A one-dimensional atom A₂B with contact forces

The real line holds two bosons A of mass 1 and charge −1 and a fixed centre B of charge 1. H = Σpᵢ²/2mᵢ + Σgᵢⱼδ(xᵢ − xⱼ) over three pairs (ħ = 1), with the charges' products g(AA) = 1 and g(AB) = −1. Is A₂B stable, and where is the bottom E of its spectrum?

Decimal bounds, including those on the margin of stability, are rounded outwards (lower ones down, upper ones up). Percentages come from the printed bounds.

A pair of reduced mass μ has the cusp exp(−κ|x|), with κ = −μg: κ(AA) = −1 × 1/2 = −1/2 and κ(AB) = 1 × 1 = 1. So AB is bound at −½ × 1 × 1 = −1/2.

Share each particle's kinetic energy equally among its attractive pairs (one for A), which then have reduced masses μ(AB) = 1. Dropping the AA repulsion leaves E ≥ −Σμg²/2 = −1.

Barta: E is at least the least Hψ/ψ of any positive ψ. The product ψ of the three cusps cancels every δ, and decays in each gap at the rate a = Σκ of the pairs spanning it. With vᵢ = −∂ᵢ ln ψ/mᵢ, the two orderings up to reflection have
ordering | a | v | Hψ/ψ = −Σ½mv² | probability
AAB | 1/2, 2 | −1/2, −3/2, 0 | −1/8 − 9/8 = −5/4 | 1/3
ABA | 1/2, 1/2 | −1/2, 0, 1/2 | −1/8 − 1/8 = −1/4 | 2/3
The least value, in AAB, proves E ≥ −5/4 = −1.2500. The probabilities go as 1/Πa, halved for ABA with no separate mirror image, and averaging gives E ≤ −7/12 ≤ −0.5833.

The v need not be a gradient. Squaring ∂ᵢ + mᵢvᵢ proves E ≥ −max Σ½mv² whenever the separation speeds of two neighbours, before and after their exchange, add up to at least −2g: −2 for AA and 2 for AB. The centre B keeps v = 0. The optimum rounds to this, with v reversed and negated in mirror images.
ordering | v | Σ½mv²
AAB | −0.17, −1.17, 0 | 0.6989
ABA | −0.83, 0, 0.83 | 0.6889
In AAB, for instance, AA has 2 × (−1) = −2 and AB has 1.17 + 0.83 = 2 with ABA. Hence E ≥ −0.6989.

For an upper bound, let the rate in a gap depend freely on the two groups that it separates: a = 0.65 for A–AB and 1.8 for B–A₂.
ordering | probability | v | Σ½mv² | contacts Σga
AAB | 0.4194 | −0.65, −1.15, 0 | 0.8725 | 0.65 − 1.8 = −1.15
ABA | 0.5806 | −0.65, 0, 0.65 | 0.4225 | −0.65 − 0.65 = −1.3
The unrounded entries give E ≤ −0.6258, and sums of 3, 8 and 24 such functions, with identical particles told apart and then symmetrized, give −0.6417, −0.6461 and −0.6471 (0.63 s).

Against E ≤ −0.6471, relative gaps are 55% for shared kinetic energy, 93% for Barta and 7.3% for the unrounded v, whose bound is −0.6945 (6 ms). Dropping the AA repulsion lowers that to −1.000. Uncertified, the optimum's multipliers (and the trial state) give probability 0.444 (0.541) to ABA and 0.556 (0.459) to AAB, while ⟨δ⟩ is 0.09 (0.22) for AA and 0.74 (0.76) for AB.

Thresholds are −1/2 for A + AB and 0 for B + A₂. So A₂B is stable, by at least 0.1471 and at most 0.1945, against A + AB.